Closing an energy window from both sides: 6 electrons in 6 orbitals of the molecule C1CN2NC12 with its C2–N3 bond stretched to 2.30 Å

The molecule C₃H₆N₂ (SMILES C1CN2NC12, with its heavy atoms numbered from the left), with its C2–N3 bond stretched from 1.49 to 2.30 Å. Bond lengths in Å: C1–C2 1.51; C1–H7 1.09. We keep 6 electrons in 6 localized RHF/6-31G orbitals, and freeze the other 32. Filled in the mean field: 1 = σ(C1–C2), 2 = σ(C1–H7), 3 = σ(C2–N3). Empty: 4 = σ*(C2–N3), 5 = σ*(C1–C2), 6 = σ*(C1–H7).

H = Σ h_pq E_pq + ½ Σ (pq|rs)(E_pq E_rs − δ_qr E_ps), where E_pq = a_p†a_q + b_p†b_q, and a and b annihilate up and down electrons. Our bounds are for this finite model, defined by these rounded integrals, with h_pq = h_qp, (pq|rs) = (qp|rs) = (rs|pq) and all others zero. Repulsion integrals under 10 were replaced by their mean field. All energies are in millihartree.
h11 = −2863, h22 = −2563, h33 = −1924, h44 = −1862, h55 = −1945, h66 = −1697, h12 = −134, h13 = −62, h14 = −39, h15 = −88, h16 = −48, h23 = 10, h24 = −20, h25 = −53, h26 = −226, h34 = −173, h35 = 24, h36 = 14, h45 = 24, h46 = 17, h56 = −34
(11|11) = 691, (11|22) = 402, (11|33) = 315, (11|44) = 411, (11|55) = 628, (11|66) = 406, (22|22) = 680, (22|33) = 209, (22|44) = 237, (22|55) = 422, (22|66) = 633, (33|33) = 503, (33|44) = 438, (33|55) = 303, (33|66) = 211, (44|44) = 485, (44|55) = 400, (44|66) = 237, (55|55) = 621, (55|66) = 429, (66|66) = 638
(12|12) = 17, (13|13) = 11, (14|14) = 25, (15|15) = 152, (16|16) = 17, (25|25) = 22, (26|26) = 158, (34|34) = 158, (45|45) = 22, (56|56) = 23
(11|12) = 14, (11|15) = −11, (11|25) = 31, (11|26) = 93, (11|34) = 105, (11|35) = −12, (22|12) = 21, (22|15) = 96, (22|16) = 24, (22|23) = 11, (22|24) = 20, (22|34) = 33, (22|36) = −14, (22|46) = 10, (22|56) = 11, (33|13) = 16, (33|14) = 20, (33|15) = −38, (33|26) = 28, (33|34) = −88, (33|36) = 13, (33|45) = −19, (44|13) = 10, (44|14) = 11, (44|15) = −85, (44|24) = −12, (44|25) = 16, (44|26) = 33, (44|34) = 25, (55|12) = 10, (55|25) = 22, (55|26) = 105, (55|34) = 102, (55|35) = −11, (55|46) = 10, (66|12) = 14, (66|15) = 102, (66|16) = 17, (66|23) = 11, (66|24) = 18, (66|26) = −11, (66|34) = 31, (66|36) = −14, (66|46) = 10
(12|15) = 10, (12|16) = 15, (12|25) = 16, (12|56) = 16, (13|14) = 16, (13|45) = −14, (14|35) = −12, (14|45) = −22, (15|24) = 11, (15|26) = 42, (15|34) = −45, (16|25) = 14, (16|56) = 18, (25|56) = 19, (35|45) = 12

We want a narrow window on the energy E of the lowest singlet. Is the lower bound or the trial state more at fault? The variational 2-RDM (two-electron reduced density matrix) lower bound, or bootstrap, is a semidefinite program. Its unknowns are the one- and two-body moments (expectation values), and it minimizes ⟨H⟩ under conditions that the true state meets. The moments that it finds, the minimizer, need not be those of any state. They can be taken real, and averaged over spin rotations. We start with the sum rules ⟨N⟩ = 6, ⟨E_pq N⟩ = 6⟨E_pq⟩ and ⟨S²⟩ = 0, and with ⟨O†O⟩ ≥ 0 for every O that removes two electrons (the P condition), adds two (Q) or moves one (G). At each step we try further conditions, going on to larger ones, up to a limit, if none gains much. We shortlist them by their results, and from that list keep the cheapest that gains at least three quarters as much as the best. We then try some larger trial states, and take the smallest that would gain more than that condition did. As if full CI were out of reach, we allow at most 148 coefficients.

For orbital 1, say, α1 = a1†a1, β1 = b1†b1, α1′ = 1 − α1, n1 = E11, m1 = 2 − n1, S1 is its spin, and z1, s1 and d1 project on zero, single and double occupation. A configuration lists the number of electrons in each orbital. The upper bound comes from a cheap configuration-interaction (CI) trial state, here CI in the configurations 222000, 220200, 202002, 022020, 121110 and 112011, at −9248.017. Its main configurations, with their weights rounded down, are 222000 92.9%, 220200 5.4%, 202002 0.71%, 022020 0.58%, 121110 0.20%, 112011 0.10%. We start from the minimizer's likeliest configuration, and add others, now and later, in order of their gains in perturbation theory. Numbers are computed in floating point unless they are called proved. Proved bounds are rounded outwards. Unproved energies and gains can be off by 1 in their last digit, as we round them so that they add up. Working uses the printed numbers, an expectation value given without working uses the unrounded moments, and a 0 may be a small number rounded.

Step 1. P, Q and G give −9262.498, which leaves a gap of 14.481. We show a few of the moments, rounded, in units of 10⁻⁴. We mostly pick ones that differ a lot from the trial state's, or that a test below depends on.
moment | meaning | trial state | minimizer
m3 | holes in σ(C2–N3) | 1112 | 1709
n4 | electrons in σ*(C2–N3) | 1112 | 1719
z1 | σ(C1–C2) empty | 58 | 96
m1n5 | holes in σ(C1–C2) times electrons in σ*(C1–C2) | 264 | 403
m2n5 | holes in σ(C1–H7) times electrons in σ*(C1–C2) | 11 | 101
E43² | a pair from σ(C2–N3) to σ*(C2–N3) | −4503 | −5302
E31E54 | electrons from σ(C1–C2) to σ(C2–N3) and from σ*(C2–N3) to σ*(C1–C2) | 266 | 462
Against the trial state, the minimizer changes the terms of H that move no electrons by +29.19. Among the others, it saves most on moving a pair from σ(C2–N3) to σ*(C2–N3) (−12.63), then an electron from σ(C2–N3) to σ*(C2–N3) (−10.06), then a pair from σ(C1–C2) to σ*(C1–C2) (−5.02).
With K = n4 + n5 + n6 electrons excited, ⟨K(K − 1)⟩/⟨K⟩ would be 1 for double excitations alone. It is 1.00 in the trial state and 1.33 in the minimizer, whose excitations come in larger bunches.

Erdahl's T1 condition is ⟨O†O + OO†⟩ ≥ 0 for any sum O of products of three annihilators. The three-body terms cancel. T2 is like T1, but for products of a creator followed by two annihilators. The negative eigenvalues of the whole T1 matrix, over spin orbitals, add up to −1051 in those units, with most weight on products of the orbitals 145 (14%), 134 (10%), 236 (9%) and 135 (7%). Those of T2 add up to −5388, led by 3†15 (5%), 4†34 (4%), 5†34 (4%) and 4†15 (4%).

To find the numbered tests, we scan thousands of simple inequalities at the minimizer, and pick a few that it breaks, favouring short ones with a large estimated gain.

(1) This tests the amplitude for moving a pair from σ(C2–N3) to σ*(C2–N3) with the T2 operators u = b1†a1a5, v = b3†a1a4 and w = b4†a1a3, writing (u,v) for ⟨u†v + vu†⟩.
(u,u) = ⟨α1β1′α5 + α1′β1α5′⟩ = ⟨α1′ − α1′β1′ − α1′α5 + β1′α5⟩ = 113 − 96 − 108 + 93 = 2
(v,v) = ⟨α1β3′α4 + α1′β3α4′⟩ = ⟨α1′ − α1′β3′ − α1′α4 + β3′α4⟩ = 113 − 48 − 48 + 789 = 806
(w,w) = ⟨α1α3β4′ + α1′α3′β4⟩ = ⟨1 − α1′ − α3′ − β4 + α1′α3′ + α1′β4 + α3′β4⟩ = 10000 − 113 − 855 − 860 + 37 + 55 + 789 = 9053
(u,v) = ⟨−a5†b3†b1a4⟩ = −104
(u,w) = ⟨−a5†b4†b1a3⟩ = −278
(v,w) = ⟨−a4†b4†b3a3⟩ = 2651
For O = 12u + 5v − w, (O,O) = 144(2) + 25(806) + 9053 + 120(−104) − 24(−278) − 10(2651) = −2827, which is impossible. The trial state gives 828. Mixing in 2827/3655 ≈ 77% of the trial state would repair it, so alone it can close at most that much of the gap.

(2) X = α1′ + α2′ − α5 takes integer values, so X(X − 1) ≥ 0.
⟨½X(X − 1)⟩ = ⟨α5 + α1′α2′ − α1′α5 − α2′α5⟩ = 109 + 19 − 108 − 25 = −5, which is impossible. The trial state gives 2.9.

Braces limit O to some orbitals. Three sets in braces give the orbitals for each of O's three factors. Doublet or quartet limits O to that spin. We can ask that a few orbitals have a positive reduced density matrix, with only the electron numbers and spins that the other orbitals can complete. Its higher moments are new unknowns, shared with any other condition on those orbitals.
A condition's cost is its number of Lagrange multipliers: one for an equation or inequality, and r(r + 1)/2 for each spin block with r rows, which makes 2034 for P, Q and G. Its least eigenvalue is that of its matrix at the current minimizer, in the moments' units, with a row for each distinct product of operators. Its gain is the rise in the bound when we add it and solve again. A density matrix has a row for each allowed state. Higher moments are chosen to make the least eigenvalue as large as possible, even where kept conditions share them.
To search for good orbitals for a type of condition, we estimate the gains of many choices, solve with up to three of the most promising, and list the best. Other candidates may just take the orbitals of a numbered test. In all we solve with 16 conditions, and list 8.
condition | cost | least eigenvalue | gain
(1) alone | 1 | – | 0.539
(1) with any coefficients | 6 | −17 | 0.584
(2) for every choice of orbitals | 20 | – | 0.052
quartet T2 on {1,3}†{1,5}{4,5} | 21 | −13 | 0.397
T1 on {3}{3,4}{1,3,5} | 31 | −21 | 0.571
T1 on {1,3,4} | 37 | −13 | 0.471
T2 on {1,4,5,6}†{3}{3,4} | 88 | −19 | 0.391
density matrix of {1,2,5} | 105 | −0.38 | 0.128
We keep (1) alone, and the gap falls to 13.942.

We can also lower the upper bound. The trial state has 8 coefficients, one for each spin-adapted configuration, and we try some with more.
trial state | coefficients | fall in energy
the same CI with 221100, 200202, 020220 and 120210 added | 12 | 6.692
multireference CISD (up to two electrons moved from 222000 or 220200) | 85 | 8.793
CI with at most two singly occupied orbitals | 110 | 3.805
CISDT (up to three electrons moved from 222000) | 120 | 6.339
We move to the same CI with 221100, 200202, 020220 and 120210 added, at −9254.709, and the gap falls to 7.250.

Step 2.
moment | meaning | trial state | minimizer
d5 | σ*(C1–C2) doubly occupied | 64 | 88
d6 | σ*(C1–H7) doubly occupied | 78 | 93
n4 | electrons in σ*(C2–N3) | 1537 | 1773
m2m3 | holes in σ(C1–H7) times holes in σ(C2–N3) | 22 | 208
E43² | a pair from σ(C2–N3) to σ*(C2–N3) | −5092 | −5346
⟨K(K − 1)⟩/⟨K⟩ is 1.32, against 1.00 in the trial state.

The negative eigenvalues of T1 add up to −1098, led by 145 (10%), 135 (9%), 134 (8%) and 256 (7%). Those of T2 add up to −5500, led by 4†15 (4%), 3†15 (4%), 4†34 (4%) and 5†34 (3%).

(3) The spin of σ(C1–C2) can couple to σ*(C1–H7) only while that holds one electron, and S1·S6 is −¾ in a singlet and ¼ in a triplet. So S1·S6 ≤ ¼ s6.
⟨¼ s6 − S1·S6⟩ = ¼(12) − 7 = −4, which is impossible. The trial state gives 0.

(4) This tests the amplitude for moving two electrons from σ(C1–C2) and σ*(C2–N3) to σ(C2–N3) and σ*(C1–C2) with the T2 operators u = b5†a1a5, v = b6†a2a5 and w = b4†a3a5.
(u,u) = ⟨α1α5β5′ + α1′α5′β5⟩ = ⟨α5 − α1′α5 + α1′β5 − α5β5⟩ = 103 − 102 + 88 − 88 = 1
(v,v) = ⟨α2α5β6′ + α2′α5′β6⟩ = ⟨α5 − α2′α5 + α2′β6 − α5β6⟩ = 103 − 28 + 93 − 24 = 144
(w,w) = ⟨α3β4′α5 + α3′β4α5′⟩ = ⟨α5 + α3′β4 − α3′α5 − β4α5⟩ = 103 + 810 − 35 − 48 = 830
(u,v) = ⟨−a1†b6†b5a2⟩ = 32
(u,w) = ⟨−a3†b5†b4a1⟩ = −89
(v,w) = ⟨−a3†b6†b4a2⟩ = 11
For O = 9u − 2v + w, (O,O) = 81(1) + 4(144) + 830 − 36(32) + 18(−89) − 4(11) = −1311, which is impossible. The trial state gives 391.

We solve with 13 conditions, and list 9.
condition | cost | least eigenvalue | gain
(4) with any coefficients | 6 | −16 | 0.352
(1) with any coefficients | 6 | −1.3 | 0.045
density matrix of {1,6} | 15 | −2.2 | 0.010
(3) for every choice of orbitals | 30 | – | 0.016
T1 on {5}{1,4}{1,3,4,5} | 61 | −15 | 0.524
quartet T2 on {1,3,5}†{1,4,5}{3,4,5} | 171 | −20 | 0.945
T2 on {4,5}†{1,3}{4,5} | 172 | −17 | 0.216
density matrices of {1,3,4} and {1,3,5} | 210 | −1.7 | 0.940
T2 on {4,5,6}†{5}{1,2,3} | 216 | −18 | 0.451
We keep quartet T2 on {1,3,5}†{1,4,5}{3,4,5}, and the gap falls to 6.305.

trial state | coefficients | fall in energy
the same CI with 121200 and 022200 added | 14 | 0.575
the same CI with 121200, 022200, 002022, 110211, 220101, 112110, 201102 and 021120 added | 22 | 1.734
CI with a fixed number of electrons in each group of orbitals (2 in {1,5}, 2 in {2,6}, 2 in {3,4}) | 37 | 1.053
multireference CISD (up to two electrons moved from 222000, 220200 or 221100) | 102 | 2.522
We move to the same CI with 121200, 022200, 002022, 110211, 220101, 112110, 201102 and 021120 added, at −9256.443, and the gap falls to 4.571.

Step 3.
moment | meaning | trial state | minimizer
d6 | σ*(C1–H7) doubly occupied | 81 | 91
m1n5 | holes in σ(C1–C2) times electrons in σ*(C1–C2) | 303 | 358
m2m3 | holes in σ(C1–H7) times holes in σ(C2–N3) | 27 | 213
m2n4 | holes in σ(C1–H7) times electrons in σ*(C2–N3) | 28 | 200
E43² | a pair from σ(C2–N3) to σ*(C2–N3) | −5174 | −5289
Against the trial state, the minimizer changes the terms of H that move no electrons by +8.75. Among the others, it saves most on moving a pair from σ(C2–N3) to σ*(C2–N3) (−1.82), then two electrons from σ(C1–C2) and σ(C2–N3) to σ*(C2–N3) and σ*(C1–C2) (−1.64), then a pair from σ(C1–H7) to σ*(C1–H7) (−1.38).
⟨K(K − 1)⟩/⟨K⟩ is 1.34, against 1.00 in the trial state.

The negative eigenvalues of T1 add up to −1029, led by 145 (12%), 236 (10%), 134 (7%) and 135 (7%). Those of T2 add up to −4928, led by 4†34 (4%), 3†34 (3%), 3†15 (3%) and 4†35 (3%).

(5) W = S3·S6 − S1·S6 vanishes unless σ*(C1–H7) has an unpaired electron. If only orbital 3 has one too, W ≥ −¾, and if only 1 has, W ≥ −¼. If both have, W is 0 in the quartet and ±½√3 in the doublets. So, rounding down, W ≥ −⅞ s6.
⟨⅞ s6 + S3·S6 − S1·S6⟩ = ⅞(17) + (−14) − 13 ≈ −12.1, which is impossible. The trial state gives 8.7. So alone it can close at most 12.1/20.8 ≈ 58% of the gap.

(6) X = α1′ + β1′ + α6 − α5 − β5 takes integer values, so X(X − 1) ≥ 0.
⟨½X(X − 1)⟩ = ⟨α5 + β5 + α1′β1′ − α1′α5 − β1′α5 − α1′β5 − β1′β5 + α1′α6 + β1′α6 + α5β5 − α5α6 − β5α6⟩ = 102 + 102 + 79 − 98 − 82 − 82 − 98 + 19 + 27 + 75 − 27 − 29 = −12, which is impossible. The trial state gives 1.7.

T2′ extends T2 by letting each of its two squares add its own single annihilators, on any of the same orbitals, to O.
We solve with 14 conditions, and list 8.
condition | cost | least eigenvalue | gain
(5) alone | 1 | – | 0.018
(6) for every choice of orbitals | 60 | – | 0.020
density matrix of {1,3,6} | 105 | −1.4 | 0.053
density matrices of {1,3,4} and {1,3,5} | 210 | −0.97 | 0.350
T1 on {1,2,5,6} | 220 | −13 | 0.603
density matrices of {1,5,6}, {2,3,5} and {2,4,5} | 315 | −3.0 | 0.445
T2′ on {1,2,3,5}†{3}{2,5} | 336 | −24 | 0.239
T2 on {1,3,4}†{1,6}{2,5} | 378 | −17 | 0.505
We keep T1 on {1,2,5,6}, and the gap falls to 3.968.

trial state | coefficients | fall in energy
the same CI with 202020 and 211200 added | 24 | 0.266
the same CI with 202020, 211200, 210210 and 122010 added | 26 | 0.462
the same CI with 202020, 211200, 210210, 122010, 022002, 101112, 112002 and 112020 added | 31 | 0.718
multireference CISD (up to two electrons moved from 222000, 220200 or 221100) | 102 | 0.788
We move to the same CI with 202020, 211200, 210210, 122010, 022002, 101112, 112002 and 112020 added, at −9257.161, and the gap falls to 3.250.

Step 4.
moment | meaning | trial state | minimizer
m2m3 | holes in σ(C1–H7) times holes in σ(C2–N3) | 30 | 240
m2n4 | holes in σ(C1–H7) times electrons in σ*(C2–N3) | 33 | 251
n5n6 | electrons in σ*(C1–C2) times electrons in σ*(C1–H7) | 14 | 99
E43² | a pair from σ(C2–N3) to σ*(C2–N3) | −5196 | −5293
E52m3 | an electron from σ(C1–H7) to σ*(C1–C2), times holes in σ(C2–N3) | −63 | −373
⟨K(K − 1)⟩/⟨K⟩ is 1.37, against 1.00 in the trial state.

The negative eigenvalues of T1 add up to −851, led by 145 (11%), 236 (10%), 134 (9%) and 135 (6%). Those of T2 add up to −4428, led by 4†34 (4%), 3†24 (4%), 3†34 (3%) and 3†15 (3%).

(7) This tests the amplitude for moving an electron from σ(C1–H7) to σ*(C1–C2) with the T2′ operators u = b5†b2a6, v = a5†a2a6 and w = β3′a6.
(u,u) = ⟨β2β5′α6 + β2′β5α6′⟩ = ⟨α6 + β2′β5 − β2′α6 − β5α6⟩ = 97 + 27 − 89 − 28 = 7
(v,v) = ⟨α2α5′α6 + α2′α5α6′⟩ = ⟨α6 + α2′α5 − α2′α6 − α5α6⟩ = 97 + 27 − 92 − 21 = 11
(w,w) = ⟨β3′α6 + β3′α6′⟩ = ⟨β3′⟩ = 861
(u,v) = ⟨a2†b5†b2a5⟩ = 0
(u,w) = ⟨b5†b2β3′⟩ = −94
(v,w) = ⟨a5†a2β3′⟩ = −93
For O = 6u + 5v + w, (O,O) = 36(7) + 25(11) + 861 + 60(0) + 12(−94) + 10(−93) = −670, which is impossible. The trial state gives 675. So alone it can close at most 670/1345 ≈ 50% of the gap.

We solve with 12 conditions, and list 7.
condition | cost | least eigenvalue | gain
(7) alone | 1 | – | 0.115
T2′ on {3,5}†{6}{2,3} | 146 | −16 | 0.180
T2 on {1,3,4}†{1,6}{2,5} | 378 | −14 | 0.306
T1 on {3,4}{1,4,5}{2,3,5} | 396 | −23 | 0.793
T2 on {1,2,5}†{3,4}{2,3,4,5} | 786 | −30 | 0.443
T2′ on {3,4}†{1,4,5}{1,3,4,5} | 819 | −26 | 0.409
quartet T2 on {1,2,4,5}†{1,3,4,5}{2,3,4,5} | 820 | −25 | 0.829
We keep T1 on {3,4}{1,4,5}{2,3,5}, and the gap falls to 2.457.

trial state | coefficients | fall in energy
the same CI with 211110 and 111111 added | 38 | 0.090
the same CI with 211110, 111111, 220110, 210201, 000222, 221001, 211101 and 122100 added | 45 | 0.217
CISD (up to two electrons moved from 222000) | 55 | −3.631
multireference CISD (up to two electrons moved from 222000, 220200 or 221100) | 102 | 0.070
The condition gained more, so the trial state stays.

We stop here, at our limit of four steps.

These four additions cost 788. Leaving out each addition in turn would lose 0.000, 0.265, 0.509 and 0.793. So (1) could now be dropped. For comparison, with the last trial state, P, Q and G would leave 1.255 with all of T1 at a cost of 2695, or 0.469 with all of T2′ at a cost of 30201.

For the conditions that we kept, the Lagrange multipliers write H as a constant plus terms with nonnegative expectation values (a sum-of-squares certificate, too long to print). Rounding them and the trial state, checking in exact arithmetic and rounding the result outwards proves −9259.619 ≤ E ≤ −9257.160.
Evaluating the certificate in the trial state shows where the remaining gap is, rounded so as to add up: 0.259 in P, 0.208 in Q, 0.976 in G, 0.133 in quartet T2 on {1,3,5}†{1,4,5}{3,4,5}, 0.392 in T1 on {1,2,5,6} and 0.489 in T1 on {3,4}{1,4,5}{2,3,5}. The other condition has under 0.001. Full CI, which is affordable here, gives −9257.576, so 0.415 of the gap is the trial state's own error.